13 repelling beads joined by 20 springs

Classical beads a to m move in three dimensions. Each of the springs ab, bc, bl, bm, cd, cf, cl, de, df, dm, fg, fi, gh, gi, gm, ij, il, jk, jl, jm has the energy r²/2, and each of the 78 pairs of beads adds 1/r³, r being their distance. Springs can cross. Enclose the lowest energy E₀.

Bounds are rounded outwards (lower ones down, upper ones up), the best c down, and energies in other dimensions up. Unless stated otherwise, gaps come from the printed bounds.

For any w > 0, 1/r³ ≥ m(w) − wr²/2 with m = (5/2)(w/3)^(3/5), and equality at w = 3/r⁵. Giving each pair a weight w leaves Σ m(w) plus a quadratic form in the positions, with the matrix Ω = L − L(w), where L is the springs' graph Laplacian and L(w) that of the weights. So Ω ⪰ 0 proves E₀ ≥ Σ m(w).

Equal weights. The degrees are 1, 4, 4, 4, 1, 4, 4, 1, 4, 4, 1, 4, 4, and det(λ − L) = λ(λ − 6)(λ² − 5λ + 3)(λ³ − 9λ² + 21λ − 10)²(λ³ − 11λ² + 33λ − 26). Its lowest nonzero root, 0.6385, must cover the eigenvalue 13w of L(w), so w = 0.04911 (rounded down) and E₀ ≥ 16.53.

Paths. There are 20, 32, 20, 6 pairs at graph distances D = 1, 2, 3, 4. Try w = c/D⁵. By Cauchy–Schwarz a pair's r² is at most D times the sum of r² along a shortest path, so it loads each spring there by c/D⁴, shared equally among such paths. The loads, divided by c, are
bm dm gm jm: 1 + 4/16 + 4/81 + 2/256 = 1.3072
ab de gh jk: 1 + 3/16 + 5/81 + 3/256 = 1.2609
bc bl cd df fg gi ij jl: 1 + 3/16 + 2/81 + (1/2)/256 = 1.2141
cf cl fi il: 1 + 3/16 + 2/81 = 1.2122
Loads up to 1 keep Ω ⪰ 0, so c ≈ 0.7650. The unrounded c gives m ≈ 1.1012, 0.1376, 0.0408, 0.0172 and E₀ ≥ 27.34. Testing Ω directly allows c = 0.8323, for 28.76.

Free weights. E is convex in the Gram matrix of the beads, so its minimum in 12 dimensions is easy to find, and its unrounded distances give the best w, here rounded down.
pairs | D | r | w | m | r in 3D
ab de gh jk | 1 | 1.327 | 0.728 | 1.0689 | 1.33
bc bl cd df fg gi ij jl | 1 | 1.323 | 0.741 | 1.0803 | 1.32
bm dm gm jm | 1 | 1.425 | 0.511 | 0.8644 | 1.43
cf cl fi il | 1 | 1.334 | 0.71 | 1.0530 | 1.33
ac al ce ef fh hi ik kl | 2 | 2.448 | 0.0341 | 0.1703 | 2.44
am em hm km | 2 | 2.569 | 0.0268 | 0.1474 | 2.58
bd bj dg gj | 2 | 1.923 | 0.114 | 0.3514 | 1.87
bf bi cg cj di dl fj gl | 2 | 2.258 | 0.0511 | 0.2171 | 2.30
bg dj | 2 | 2.510 | 0.0301 | 0.1581 | 2.65
ci fl | 2 | 1.887 | 0.125 | 0.3714 | 1.89
cm fm im lm | 2 | 1.746 | 0.184 | 0.4683 | 1.75
ad aj be bk dh eg gk hj | 3 | 3.018 | 0.0119 | 0.0906 | 2.93
af ai ch ck ei el fk hl | 3 | 3.524 | 0.00551 | 0.0571 | 3.58
ag bh dk ej | 3 | 3.722 | 0.00419 | 0.0484 | 3.93
ae ak eh hk | 4 | 3.834 | 0.00362 | 0.0443 | 3.65
ah ek | 4 | 4.819 | 0.00115 | 0.0223 | 5.16
Ω has the diagonal 0.13, 0.891, 0.608, 0.891, 0.13, 0.608, 0.891, 0.13, 0.608, 0.891, 0.13, 0.608, 1.113, and exact elimination finds only the positive pivots 0.130, 0.320, 0.489, 0.762, 0.03, 0.08, 0.752, 0.005, 0.03, 0.186, 0.001, 0.003. So E₀ ≥ 30.211. Weights of 14 digits (0.01 s) give 30.229, and with the best of 150 descents in 3D,
30.229 ≤ E₀ ≤ 30.247.

Relative to the upper bound, the gap is 45% with equal weights, 9.6% with paths, 4.9% with the best c and 0.060% with free weights. The relaxed optimum spans 4 dimensions (numerically), with Σx² = 16.5, 16.5, 4.13, 3.63 along its principal axes. The trial has Σx² = 18.6, 18.6, 4.34. Of the gap, from unrounded values, 19.0% is the quadratic form Ω, and the tangents lose 81.0%, led by the rows of bd (19.0%), bg (15.6%) and ad (11.3%). The best energies found in 1D (87.755) and in 2D (33.130) obey the same bound.